Density-matrix bounds for methyl isocyanate (CH₃NCO) as the C2–N bond stretches, (8e, 8o)

The model geometry is Cs, with these bond lengths in Å: C1–N 1.41; C2–N 1.19; C2–O 1.16; C1–H1, C1–H3 1.09; C1–H2 1.09. Angles: C2–N–C1 148°, O–C2–N 169°, H2–C1–N 108°, H1–C1–N 111°. Dihedrals: H1–C1–N–C2 −61°, O–C2–N–C1 180°, C2–N–C1–H2 180°. From there C2–N is set to r = 1, 1.19, 1.4, 1.7, 2, 2.4 and 3 Å, the pieces moving rigidly. At each point H is the Coulomb Hamiltonian of 8 electrons in the 8 natural orbitals of a ¹A′ CASSCF/cc-pVDZ solution, with 11 inner orbitals (9 a′, 2 a″) kept full. The orbitals are instead those of ¹A″ at 3 Å. This finite model is defined by its integrals in double precision, and its lower bounds say nothing about the continuum.

Orbitals at 1.19 Å (Cs labels; main atomic weights; outer means beyond the valence shells):
1 (a′): σ(C1–H2); C1 2p 42%, H2 1s 37%
2 (a′): π(C2–O); O 2p 47%, C2 2p 31%
3 (a″): mixed; N 2p 70%, O 2p 14%
4 (a′): mixed; N 2p 59%, O 2p 28%
5 (a′): π*(C2–N, C2–O); C2 2p 51%, N 2p 21%
6 (a″): π*(C2–N, C2–O); C2 2p 53%, N 2p 26%
7 (a′): σ*(C1–H2); H2 1s 54%, C1 2p 29%
8 (a′): outer

E(r) is H's lowest singlet eigenvalue, in millihartree (mEh) from −206.803 hartree. The correlation energy will mean its depth below Φ, the closed-shell determinant of these orbitals with most weight in that state (or the lowest, where none has any). How do the lower bounds hold up along this path, and do MP2 or coupled cluster fall below them?

Energy bounds are rounded outwards (lower ones down, upper ones up), and MP2, CCSD and CCSD(T) energies towards E. The bounds' gaps, and the percentages that follow, come from the printed numbers.

⟨H⟩ is linear in the one- and two-electron density matrices (the moments), so its minimum under conditions that every state obeys is a lower bound, here certified in interval arithmetic. The minimizing moments are called the optimum. With annihilators a, occupations n = a†a and their total N, ⟨B†B⟩ ≥ 0 for any linear combination B of monomials aa (D), a†a† (Q) or a†a (G). For aaa (T1) or a†aa (T2), the three-electron terms cancel in ⟨B†B + BB†⟩ ≥ 0. The moments are spin-invariant, and obey the sum rules ⟨X(N − 8)⟩ = ⟨XS_z⟩ = 0 for X = 1 or a†a.

Full CI gives the trial state Ψ, which is numerically exact, so the gaps below are the lower bounds' own slack.
r | state | natural occupations | weight of Φ | correlation energy | E ≤
1 Å | ¹A′ | 1.98 1.98 1.97 1.97 0.04 0.03 0.02 0.01 | 0.95 | 85.2 | 15.584
1.19 Å | ¹A′ | 1.98 1.98 1.96 1.96 0.05 0.04 0.02 0.01 | 0.94 | 96.3 | −96.340
1.4 Å | ¹A′ | 1.98 1.97 1.95 1.94 0.06 0.06 0.02 0.02 | 0.92 | 110 | −42.914
1.7 Å | ¹A′ | 1.98 1.95 1.91 1.90 0.09 0.09 0.05 0.02 | 0.88 | 136 | 70.302
2 Å | ¹A′ | 1.98 1.95 1.91 1.80 0.20 0.08 0.06 0.02 | 0.83 | 97.1 | 115.758
2.4 Å | ¹A′ | 1.98 1.96 1.95 1.27 0.73 0.05 0.03 0.02 | 0.60 | 83.8 | 85.946
3 Å | ¹A″ | 1.98 1.97 1.95 1.00 1.00 0.05 0.03 0.02 | < 0.01 | 88.8 | 66.948
At 3 Å, Φ is a poor reference. It may lie well above the Hartree–Fock determinant, which would make the relative gaps there look smaller.

Lower bounds, with each gap as a share of the correlation energy:
r | DQ | DQG | DQG+T1 | DQG+T1+T2
1 Å | −164.6 (211%) | 13.04 (3.0%) | 14.566 (1.2%) | 15.425 (0.19%)
1.19 Å | −337 (250%) | −100.15 (4.0%) | −98.023 (1.7%) | −96.591 (0.26%)
1.4 Å | −617 (522%) | −49.13 (5.7%) | −45.32 (2.2%) | −43.443 (0.48%)
1.7 Å | −1295 (1004%) | 57.20 (9.6%) | 66.57 (2.7%) | 69.320 (0.72%)
2 Å | −1576 (1742%) | 95.2 (21%) | 111.78 (4.1%) | 115.220 (0.55%)
2.4 Å | −1751 (2192%) | 79.27 (8.0%) | 84.960 (1.2%) | 85.867 (0.094%)
3 Å | −1968 (2292%) | 63.37 (4.0%) | 66.644 (0.34%) | 66.937 (0.012%)
mean seconds | 0.1 | 0.2 | 0.6 | 4.6

Next is the DQG optimum, uncertified. An eigenvalue is the least value of a condition's mean square over B with coefficients of norm 1 (– if above −10⁻⁵). At 2 Å, 2.4 Å and 3 Å another singlet is so close that the optimum may resemble a mixture of states.
r | DQG gap | largest difference from Ψ's occupations | T1 eigenvalue | T2 eigenvalue | gap closed by T1
1 Å | 2.544 | 0.0023 | −0.0036 | −0.0053 | 60%
1.19 Å | 3.81 | 0.0046 | −0.0050 | −0.0077 | 56%
1.4 Å | 6.216 | 0.0081 | −0.0086 | −0.014 | 61%
1.7 Å | 13.102 | 0.021 | −0.015 | −0.024 | 72%
2 Å | 20.558 | 0.065 | −0.028 | −0.035 | 81%
2.4 Å | 6.676 | 0.017 | −0.013 | −0.020 | 85%
3 Å | 3.578 | 0.038 | −0.011 | −0.023 | 92%

At 1.19 Å, Ψ has the leading weights |22220000⟩ 0.941, |22111100⟩ 0.015, |22020200⟩ 0.010 (digits are occupations of that point's natural orbitals, in order). The DQG optimum violates T1, for example on orbitals 2 [π(C2–O)], 3 [mixed] and 6 [π*(C2–N, C2–O)]. For B = a₆↑a₃↑a₂↓ (braces are anticommutators), {B†, B} = n₂↓n₃↑n₆↑ + (1−n₂↓)(1−n₃↑)(1−n₆↑) = 1 − n₂↓ − n₃↑ − n₆↑ + n₂↓n₃↑ + n₂↓n₆↑ + n₃↑n₆↑ has the mean 0.0006 in Ψ, but −0.0009 in that optimum. Alone, this inequality gives E ≥ −100.13, closing 0.5% of the gap.

That optimum also violates T2, for example on orbitals 2 [π(C2–O)], 3 [mixed] and 6 [π*(C2–N, C2–O)]. Take B₁ = a†₂↓a₃↑a₂↑ and B₂ = a†₆↓a₆↑a₃↑.
rounded mean of | Ψ | DQG
{B₁†, B₁} = n₂↑(1−n₂↓)n₃↑ + (1−n₂↑)n₂↓(1−n₃↑) = n₂↓ − n₂↑n₂↓ + n₂↑n₃↑ − n₂↓n₃↑ | 0.0034 | 0.0010
{B₂†, B₂} = n₃↑n₆↑(1−n₆↓) + (1−n₃↑)(1−n₆↑)n₆↓ | 0.0006 | −0.0001
{B₁†, B₂} = −[n₃↑ + (1−n₃↑)]a†₂↑a†₆↓a₆↑a₂↓ = −a†₂↑a†₆↓a₆↑a₂↓ | −0.0001 | −0.0014
The last column's −0.0001 for B₂ is already impossible, and the cross term makes it worse. For B = B₁ + B₂, ⟨B†B + BB†⟩ = 0.0010 − 0.0001 − 2×0.0014 = −0.0019, against 0.0038 in Ψ. Alone, this 2×2 block gains next to nothing.

At 2 Å, where the DQG gap is largest in mEh, Ψ has the leading weights |22220000⟩ 0.829, |22202000⟩ 0.065, |22111100⟩ 0.049. The DQG optimum violates T2, for example on orbitals 2 [π(C2–O)], 4 [N 2p] and 7 [π*(C2–O)]. For B = a†₄↓a₇↑a₂↑, {B†, B} = n₂↑(1−n₄↓)n₇↑ + (1−n₂↑)n₄↓(1−n₇↑) = n₄↓ − n₂↑n₄↓ + n₂↑n₇↑ − n₄↓n₇↑ has the mean 0.001 in Ψ, but −0.014 in that optimum. Alone, this inequality gives E ≥ 96.21, closing 4.9% of the gap.

That optimum also violates T1, for example on orbitals 2 [π(C2–O)], 4 [N 2p] and 6 [π*(C2–N, C2–O)]. For B = a₆↑a₄↑a₂↑, {B†, B} = n₂↑n₄↑n₆↑ + (1−n₂↑)(1−n₄↑)(1−n₆↑) = 1 − n₂↑ − n₄↑ − n₆↑ + n₂↑n₄↑ + n₂↑n₆↑ + n₄↑n₆↑ has the mean 0.013 in Ψ, but −0.011 in that optimum. Alone, this inequality gives E ≥ 95.4, closing 1.0% of the gap.

At 3 Å, Ψ has the leading weights |22211000⟩ 0.951, |22011200⟩ 0.023, |20211020⟩ 0.014. The DQG optimum violates T1, for example on orbitals 1 [σ(C1–H2)], 5 [N 2p] and 8 [σ*(C1–H2)]. For B = a₈↑a₅↑a₁↑, {B†, B} = n₁↑n₅↑n₈↑ + (1−n₁↑)(1−n₅↑)(1−n₈↑) = 1 − n₁↑ − n₅↑ − n₈↑ + n₁↑n₅↑ + n₁↑n₈↑ + n₅↑n₈↑ has the rounded mean 0.000 in Ψ, but −0.005 in that optimum. Alone, this inequality, the better of two tried, gives E ≥ 63.63, closing 7.3% of the gap.

MP2, CCSD (iterated from the CISD amplitudes) and CCSD(T) are floating-point values for the same H, on the restricted Hartree–Fock solution that Φ relaxes to. A – means that the method was not run, the reference being too poor, or did not converge.
r | HOMO–LUMO gap (hartree) | MP2 | CCSD | CCSD(T)
1 Å | 0.96 | 34.5 | 16.27 | 15.81
1.19 Å | 0.81 | −75.8 | −94.81 | −95.92
1.4 Å | 0.71 | −18.1 | −41.02 | −42.29
1.7 Å | 0.59 | 117.4 | 74.3 | 71.90
2 Å | 0.51 | 158.2 | 117.07 | 116.29
2.4 Å | 0.49 | 131.4 | 87.04 | 86.32
3 Å | – | – | – | –
All the values shown lie above the upper bounds, and so above E.

One point's lower bound and another's upper bound enclose E(3 Å) − E(1.19 Å), which the trial energies put at 163.288.
conditions | at least | at most | width over that
DQG | 63.37 − (−96.340) = 159.71 | 66.948 − (−100.15) = 167.098 | 4.5%
DQG+T1 | 66.644 − (−96.340) = 162.984 | 66.948 − (−98.023) = 164.971 | 1.2%
DQG+T1+T2 | 66.937 − (−96.340) = 163.277 | 66.948 − (−96.591) = 163.539 | 0.16%
DQG proves that 1.19 Å is the lowest of these points in this orbital space, whereas DQ cannot rule out 1 Å, 1.4 Å, 1.7 Å, 2 Å, 2.4 Å or 3 Å.